Bounding H² instead of H: six Pauli strings on four qubits

Each site has a spin ½ with Pauli matrices X, Y, Z, and a string is a product of these. Enclose the lowest eigenvalue E₀ of
  (a) H = X₁X₂ + 2X₁X₃ − Y₁Z₃ − X₁Y₃ − X₁Z₄ − X₁Z₂Z₄
  (b) H = −3X₁X₂ − X₁X₃ + 2Y₁Z₃ + 2X₁Y₃ − X₁Z₄ − 3X₁Z₂Z₄
  (c) H = −2X₁X₂ − 4X₁X₃ − 2Y₁Z₃ − X₁Y₃ + 2X₁Z₄ + 3X₁Z₂Z₄

Bounds are rounded outwards (lower ones down, upper ones up). Percentages come from the rounded numbers as printed.

(a) A sum Σ aP of mutually anticommuting strings squares to Σ a², so it is at least −√(Σ a²). Splitting the terms into such groups,
  X₁X₂ − Y₁Z₃ − X₁Z₂Z₄ ≥ −√(1 + 1 + 1) = −√3
  2X₁X₃ − X₁Y₃ ≥ −√(4 + 1) = −√5
  −X₁Z₄ ≥ −1
and E₀ ≥ −1 − √3 − √5 ≥ −4.9682.

In H², only commuting pairs leave cross terms:
  2(X₁X₂)(2X₁X₃) = 4X₂X₃
  2(X₁X₂)(−X₁Y₃) = −2X₂Y₃
  2(X₁X₂)(−X₁Z₄) = −2X₂Z₄
  2(2X₁X₃)(−Y₁Z₃) = −4Z₁Y₃
  2(2X₁X₃)(−X₁Z₄) = −4X₃Z₄
  2(2X₁X₃)(−X₁Z₂Z₄) = −4Z₂X₃Z₄
  2(−Y₁Z₃)(−X₁Y₃) = −2Z₁X₃
  2(−X₁Y₃)(−X₁Z₄) = 2Y₃Z₄
  2(−X₁Y₃)(−X₁Z₂Z₄) = 2Z₂Y₃Z₄
  2(−X₁Z₄)(−X₁Z₂Z₄) = 2Z₂
So H² = 9 + 4X₂X₃ − 2X₂Y₃ − 2X₂Z₄ − 4Z₁Y₃ − 4X₃Z₄ − 4Z₂X₃Z₄ − 2Z₁X₃ + 2Y₃Z₄ + 2Z₂Y₃Z₄ + 2Z₂.

Grouping again,
  2Z₂ − 2X₂Z₄ ≤ √(4 + 4) = 2√2
  −2Z₁X₃ + 2Y₃Z₄ ≤ √(4 + 4) = 2√2
  4X₂X₃ − 4Z₁Y₃ − 4Z₂X₃Z₄ ≤ √(16 + 16 + 16) = 4√3
  −2X₂Y₃ − 4X₃Z₄ + 2Z₂Y₃Z₄ ≤ √(4 + 16 + 4) = 2√6
Thus H² ≤ 9 + 4√2 + 4√3 + 2√6 and E₀ ≥ −5.1463. Here squaring loses, and the first bound stands.

For an upper bound, start from the uniform mixture with X₁X₂ = X₁X₃ = −1, X₁Z₄ = 1. With c = cos θ and s = sin θ, U = exp(iθG/2) has U†PU = cP + i·sPG if P anticommutes with G. Apply U in turn for
  G = Y₂Z₄, c₁ = 21/29, s₁ = −20/29
  G = Z₃, c₂ = 15/17, s₂ = 8/17
  G = Z₁Z₃Z₄, c₃ = 12/13, s₃ = −5/13
Only products of the fixed strings have nonzero means in the starting state, so ⟨X₁X₂⟩ = −c₁c₃ = −252/377, ⟨X₁X₃⟩ = −c₂ = −15/17, ⟨Y₁Z₃⟩ = −s₃ = 5/13, ⟨X₁Y₃⟩ = s₂ = 8/17, ⟨X₁Z₄⟩ = c₃ = 12/13, ⟨X₁Z₂Z₄⟩ = −s₁c₃ = 240/377. This gives ⟨H⟩ = −252/377 + 2·(−15/17) − 5/13 − 8/17 − 12/13 − 240/377 ≤ −4.8480.

Hence −4.9682 ≤ E₀ ≤ −4.8480, a gap of 2.5% of the trial energy's depth below the spectrum's mean (at 0). Numerically (uncertified) E₀ ≈ −4.8492, so the lower bound has over 99% of the slack.

(b) Grouping the terms,
  −3X₁X₂ + 2Y₁Z₃ − 3X₁Z₂Z₄ ≥ −√(9 + 4 + 9) = −√22
  −X₁X₃ + 2X₁Y₃ ≥ −√(1 + 4) = −√5
  −X₁Z₄ ≥ −1
and E₀ ≥ −1 − √5 − √22 ≥ −7.9265.

The cross terms are
  2(−3X₁X₂)(−X₁X₃) = 6X₂X₃
  2(−3X₁X₂)(2X₁Y₃) = −12X₂Y₃
  2(−3X₁X₂)(−X₁Z₄) = 6X₂Z₄
  2(−X₁X₃)(2Y₁Z₃) = −4Z₁Y₃
  2(−X₁X₃)(−X₁Z₄) = 2X₃Z₄
  2(−X₁X₃)(−3X₁Z₂Z₄) = 6Z₂X₃Z₄
  2(2Y₁Z₃)(2X₁Y₃) = −8Z₁X₃
  2(2X₁Y₃)(−X₁Z₄) = −4Y₃Z₄
  2(2X₁Y₃)(−3X₁Z₂Z₄) = −12Z₂Y₃Z₄
  2(−X₁Z₄)(−3X₁Z₂Z₄) = 6Z₂
So H² = 28 + 6X₂X₃ − 12X₂Y₃ + 6X₂Z₄ − 4Z₁Y₃ + 2X₃Z₄ + 6Z₂X₃Z₄ − 8Z₁X₃ − 4Y₃Z₄ − 12Z₂Y₃Z₄ + 6Z₂.

Grouping again,
  6Z₂ + 6X₂Z₄ ≤ √(36 + 36) = 6√2
  −8Z₁X₃ − 12X₂Y₃ − 12Z₂Y₃Z₄ ≤ √(64 + 144 + 144) = 4√22
  6X₂X₃ − 4Z₁Y₃ + 6Z₂X₃Z₄ ≤ √(36 + 16 + 36) = 2√22
  2X₃Z₄ − 4Y₃Z₄ ≤ √(4 + 16) = 2√5
Thus H² ≤ 28 + 6√2 + 2√5 + 6√22 and E₀ ≥ −8.3127. Here squaring loses, and the first bound stands.

For an upper bound, take these blocks side by side (unnormalized, with Z = 1 on ↑):
  6|↑↑↑⟩ + (1 − 6i)|↑↓↑⟩ + (6 − 2i)|↓↑↑⟩ + (3 − 5i)|↓↓↑⟩ on sites 1, 3 and 4, with ⟨X₁⟩ = ⟨X₁Z₄⟩ = 46/49, ⟨X₁X₃⟩ = 24/49, ⟨X₁Y₃⟩ = −128/147, ⟨Y₁Z₃⟩ = −50/147
  5|↑⟩ + 2|↓⟩ on site 2, with ⟨X₂⟩ = 20/29, ⟨Z₂⟩ = 21/29
A term's mean is the product of its parts' means in the blocks. This gives ⟨H⟩ = −3·(46/49)·(20/29) − 24/49 + 2·(−50/147) + 2·(−128/147) − 46/49 − 3·(46/49)·(21/29) ≤ −7.8320.

Hence −7.9265 ≤ E₀ ≤ −7.8320, a gap of 1.2% of the trial energy's depth below the spectrum's mean (at 0). Numerically E₀ ≈ −7.8472, so the lower bound has 84% of the slack.

(c) Grouping the terms,
  −2X₁X₂ − 2Y₁Z₃ + 3X₁Z₂Z₄ ≥ −√(4 + 4 + 9) = −√17
  −4X₁X₃ − X₁Y₃ ≥ −√(16 + 1) = −√17
  2X₁Z₄ ≥ −2
and E₀ ≥ −2 − 2√17 ≥ −10.2463.

The cross terms are
  2(−2X₁X₂)(−4X₁X₃) = 16X₂X₃
  2(−2X₁X₂)(−X₁Y₃) = 4X₂Y₃
  2(−2X₁X₂)(2X₁Z₄) = −8X₂Z₄
  2(−4X₁X₃)(−2Y₁Z₃) = 16Z₁Y₃
  2(−4X₁X₃)(2X₁Z₄) = −16X₃Z₄
  2(−4X₁X₃)(3X₁Z₂Z₄) = −24Z₂X₃Z₄
  2(−2Y₁Z₃)(−X₁Y₃) = −4Z₁X₃
  2(−X₁Y₃)(2X₁Z₄) = −4Y₃Z₄
  2(−X₁Y₃)(3X₁Z₂Z₄) = −6Z₂Y₃Z₄
  2(2X₁Z₄)(3X₁Z₂Z₄) = 12Z₂
So H² = 38 + 16X₂X₃ + 4X₂Y₃ − 8X₂Z₄ + 16Z₁Y₃ − 16X₃Z₄ − 24Z₂X₃Z₄ − 4Z₁X₃ − 4Y₃Z₄ − 6Z₂Y₃Z₄ + 12Z₂.

Grouping again,
  12Z₂ − 8X₂Z₄ ≤ √(144 + 64) = 4√13
  −4Z₁X₃ − 4Y₃Z₄ ≤ √(16 + 16) = 4√2
  16X₂X₃ + 16Z₁Y₃ − 24Z₂X₃Z₄ ≤ √(256 + 256 + 576) = 8√17
  4X₂Y₃ − 16X₃Z₄ − 6Z₂Y₃Z₄ ≤ √(16 + 256 + 36) = 2√77
Thus H² ≤ 38 + 4√2 + 4√13 + 8√17 + 2√77 and E₀ ≥ −10.4218. Here squaring loses, and the first bound stands.

For an upper bound, take these blocks side by side:
  7|↑↑⟩ + (6 + 4i)|↑↓⟩ + (7 + 2i)|↓↑⟩ + (7 + 2i)|↓↓⟩ on sites 1 and 3, with ⟨X₁⟩ = ⟨X₁X₃⟩ = 22/23, ⟨X₁Y₃⟩ = ⟨Y₁Z₃⟩ = 20/69
  3|↑↓⟩ + |↓↓⟩ on sites 2 and 4, with ⟨X₂⟩ = 3/5, ⟨Z₄⟩ = −1, ⟨Z₂Z₄⟩ = −4/5
This gives ⟨H⟩ = −2·(22/23)·(3/5) − 4·(22/23) − 2·(20/69) − 20/69 + 2·(22/23)·(−1) + 3·(22/23)·(−4/5) = −1156/115 ≤ −10.0521.

Hence −10.2463 ≤ E₀ ≤ −10.0521, a gap of 1.9% of the trial energy's depth below the spectrum's mean (at 0). Numerically E₀ ≈ −10.0748, so the lower bound has 88% of the slack.